Glauber dynamics of a lattice gas on the body-centred cubic lattice

Every site of the body-centred cubic lattice (each site has 8 neighbours) has a particle (●) or none (○). A configuration's weight has a factor 1/2 per bond with both ends occupied. At rate 1 each site is redrawn given the rest. Bound the generator's least nonzero decay rate Δ, for all large periodic systems whose sides are multiples of 6 cells.

All bounds and ranges are rounded outwards (lower limits down, upper ones up). The percentage width comes from the printed bounds.

Dobrushin's bound. A one-site difference between two coupled copies heals at rate 1. It spreads to a neighbour no faster than its influence, the total variation by which it changes that neighbour's law. So Δ ≥ 1 − Σ influence. Throughout, outside neighbours are treated as independent, even if shared or adjacent, which only adds cases. A site's law, as one neighbour (the partner) changes, with one row for each value of its odds:
other neighbours | odds ●:○ without the partner | P(●) if the partner is ●, ○ | influence
●●●●●●● | 1:128 | 1/257, 1/129 | 128/33153
●●●●●●○ | 1:64 | 1/129, 1/65 | 64/8385
●●●●●○○ | 1:32 | 1/65, 1/33 | 32/2145
●●●●○○○ | 1:16 | 1/33, 1/17 | 16/561
●●●○○○○ | 1:8 | 1/17, 1/9 | 8/153
●●○○○○○ | 1:4 | 1/9, 1/5 | 4/45
●○○○○○○ | 1:2 | 1/5, 1/3 | 2/15
○○○○○○○ | 1:1 | 1/3, 1/2 | 1/6
Here 1 − (8·1/6) is −1/3, so it fails.

Pairs. Minus the generator is a sum H of projectors hₓ = 1 − (conditional average over site x), which commute unless adjacent, so H² ≥ H + Σ{h,h′} over bonds. Also {h,h′} ≥ −c(h + h′), with c the two sites' maximal correlation given the rest. The largest distinct values:
their odds without each other | joint weights | c²
1:1, 1:1 | [[1,2], [2,2]] | 2²/(3·4·3·4) = 1/36
So the largest c equals the largest influence, and this gains nothing on Dobrushin.

The coefficient of h may depend on the other sites, which h leaves alone. An exact check shows {h,h′} + ah + a′h′ ≥ 0 with these a, listed by the site's odds without its partner, for partner ●, ○:
1:128 → −0.05, 0.633; 1:64 → 0.038, 0.008; 1:32 → 0.151, 0.013; 1:16 → 0.177, 0.024; 1:8 → 0.207, 0.043; 1:4 → 0.237, 0.069; 1:2 → 0.256, 0.097; 1:1 → 0.244, 0.116
Over its bonds, a site's a add up, for example, to −8·0.05 = −0.4 amid ●●●●●●●●; 0.633 + 7·0.038 = 0.899 amid ●●●●●●●○; 4·0.024 + 4·0.207 = 0.924 amid ●●●●○○○○; 5·0.043 + 3·0.237 = 0.926 amid ●●●○○○○○; 6·0.069 + 2·0.256 = 0.926 amid ●●○○○○○○; 7·0.097 + 0.244 = 0.923 amid ●○○○○○○○; 8·0.116 = 0.928 amid ○○○○○○○○. The largest possible sum is 0.928, so Δ ≥ 0.072.

Clusters. A semidefinite program shares the products in H² among the bonds and the connected sets of k sites, so that each set's Σb{h,h′} + Σah is ≥ 0 for every boundary. Then Δ ≥ 1 − Σa, summed over the sets that contain a site.
k | shapes | boundary cases | Δ ≥ (each a constant) | Δ ≥ (each a depends on the neighbours) | unknowns in the latter | seconds
2 | 1 | 36 | fails (≈ −0.33) | 0.0790 | 16 | 0.06
3 | 1 | 288 | fails (≈ −0.27) | 0.0987 | 55 | 0.7
4 | 3 | 2758 | fails (≈ −0.20) | 0.106 | 129 | 37
Without the positive products of non-neighbours, k = 4 gives 0.0956.

Upper bound. Δ ≤ ⟨H²⟩/⟨H⟩ for any test function. Take Σεₓuₓ, with u = 1, 0 on ●, ○ and ε alternating in sign. With dₓ = hₓuₓ, the ratio is 1 + 2Σ_bonds Re(ε*ε′)⟨dd′⟩/Σ_sites |ε|²⟨d²⟩. Each average lies between its extremes over all boundary conditions of a surrounding patch:
patch | ⟨d²⟩ | ⟨dd′⟩ | Δ ≤
16 sites (0.1 s) | 0.079 to 0.245 | 0.0075 to 0.0371 | 0.756
20 sites (2 s) | 0.079 to 0.241 | 0.0077 to 0.0359 | 0.745
Per cell, the last is 1 + (−8·0.0077)/(0.241). So 0.106 ≤ Δ ≤ 0.745, a width of 86% of the upper bound.